Stability against breakup of a biexciton with hole mass 1.25 and electron mass 1

Four point charges move in continuous three-dimensional space, with H = Σ pᵢ²/2mᵢ + Σᵢ<ⱼ qᵢqⱼ/rᵢⱼ and ħ = 1. Particles 1 to 4 have charges +1, +1, −1, −1 and masses 1.25, 1.25, 1, 1. E is the bottom of the spectrum, at zero total momentum, with identical particles symmetric in space. Labels such as 13 name groups of particles. Is there a bound state, and by how much?

All bounds are rounded outwards (lower ones down, upper ones up), with T and the required −V rounded up. Percentages come from the printed numbers and, except the first trial function's, are rounded down.

By the HVZ theorem the continuum starts at the lowest breakup into two fragments. A trial energy proves binding only against lower bounds on those. A fragment with no attraction counts as 0, and a pair with attraction −g/r and ν = 1/mᵢ + 1/mⱼ has −g²/(2ν). Triples are bounded below by a verified local energy (Barta) or by their pairs. Upper bounds come from Gaussians or from their own breakups. Rounded outwards:
13, 14, 23, 24: g = 1, ν = 1.8, energy [−0.27778, −0.27777]
123, 124: [−0.29333, −0.29177], at least 5.0% below its pair 13
134, 234: [−0.29238, −0.29066], at least 4.6% below its pair 13

The breakups, up to symmetry, are:
fragments | their charges | energy
13 + 24 | 0, 0 | [−0.55556, −0.55554]
123 + 4 | +1, −1 | [−0.29333, −0.29177]
134 + 2 | −1, +1 | [−0.29238, −0.29066]
12 + 34 | +2, −2 | 0
The lowest is 13 + 24.

A first trial function is exp(−Σ aᵢⱼrᵢⱼ²), with a₁₃ = a₁₄ = a₂₃ = a₂₄ = 0.037 and the rest zero. Its kinetic energy is (3/2)Σaν ≈ (3/2)(4 × 0.037 × 1.8) ≈ 0.400. Each ⟨1/r⟩ is √(8/(πΩ)), where Ω is the pair's resistance in a network of conductances aᵢⱼ: Ω₁₂ = 27.03, Ω₁₃ = Ω₁₄ = Ω₂₃ = Ω₂₄ = 20.27, Ω₃₄ = 27.03. The potential energy is 0.3069 − 4 × 0.3544 + 0.3069 ≈ −0.804. The total, about −0.404, is 27% short of −0.55556.

Sums of such Gaussians, symmetrized and with every aᵢⱼ locally optimized as a random search adds terms, under a growing cap on their widths, give in ball arithmetic the upper bounds U. Margins are relative, and rounded down.
Gaussians | U | margin below −0.55556 | seconds
1 | −0.507 | −8.75% | 0.03
3 | −0.554 | −0.281% | 0.1
8 | −0.569 | 2.41% | 0.2
20 | −0.57303 | 3.14% | 0.8
60 | −0.57360 | 3.24% | 2.2
200 | −0.57363 | 3.25% | 13

U first passes −0.55556 with eight Gaussians. The system is bound, by at least 0.0180. A separate comparison with the clamped-nuclei curve of H₂ gives E ≥ −0.6334, so the binding energy is at most 0.0779.

In the last trial state (⟨1/r⟩ is rounded so as to raise the energy, and ⟨r⟩ is uncertified):
pairs | qᵢqⱼ | ⟨1/r⟩ | ⟨r⟩ | ⟨r⟩ of the pair alone
12 | +1 | 0.24774 | 5.35 | –
13, 14, 23, 24 | −1 | 0.40991 | 4.02 | 2.70
34 | +1 | 0.24467 | 5.45 | –
Its potential energy is thus V ≤ −1.1472, and its kinetic energy is found to be T ≤ 0.16103/m₁ + 0.16103/m₂ + 0.15800/m₃ + 0.15800/m₄. For other masses the same state, best dilated, gives E ≤ −V²/(4T). That proves binding if it's below each breakup whose fragments don't have opposite charges, since a 1/r tail binds any that do. For example:
change | T | E ≤ | those breakups ≥ | verdict
m₁ × 0.8 | 0.60586 | −0.5430 | −0.5278 (13 + 24) | bound
m₁ × 1.25 | 0.54789 | −0.6005 | −0.5827 (13 + 24) | bound
m₃ × 0.8 | 0.61315 | −0.5366 | −0.5217 (13 + 24) | bound
m₃ × 1.25 | 0.54205 | −0.6069 | −0.5903 (13 + 24) | bound
m₁ and m₂ × 0.8 | 0.63806 | −0.5156 | −0.5000 (13 + 24) | bound
m₁ and m₂ × 1.25 | 0.52212 | −0.6301 | −0.6098 (13 + 24) | bound
m₃ and m₄ × 0.8 | 0.65265 | −0.5041 | −0.4879 (13 + 24) | bound
m₃ and m₄ × 1.25 | 0.51045 | −0.6445 | −0.6250 (13 + 24) | bound
At the original masses it's enough that −V ≥ 1.1291 > √(4 × 0.57365 × 0.55556). The repulsions add up to at most 0.4925 and can only raise thresholds, so they could all be 3.6% stronger.

Suppose that only one level of the trial state's symmetry lay below ρ = −0.55556, which isn't proved. With the state's variance of 0.00297 and ρ − U ≥ 0.0180, Temple's inequality would give E ≥ −0.57363847 − 0.00297/0.0180 ≥ −0.739, no better than −0.6334. A further calculation, which weights the residual by the inverse kinetic energy (Lehmann and Goerisch), would give −0.5736833. Without the hypothesis, this shows only that some level lies between that value and ρ.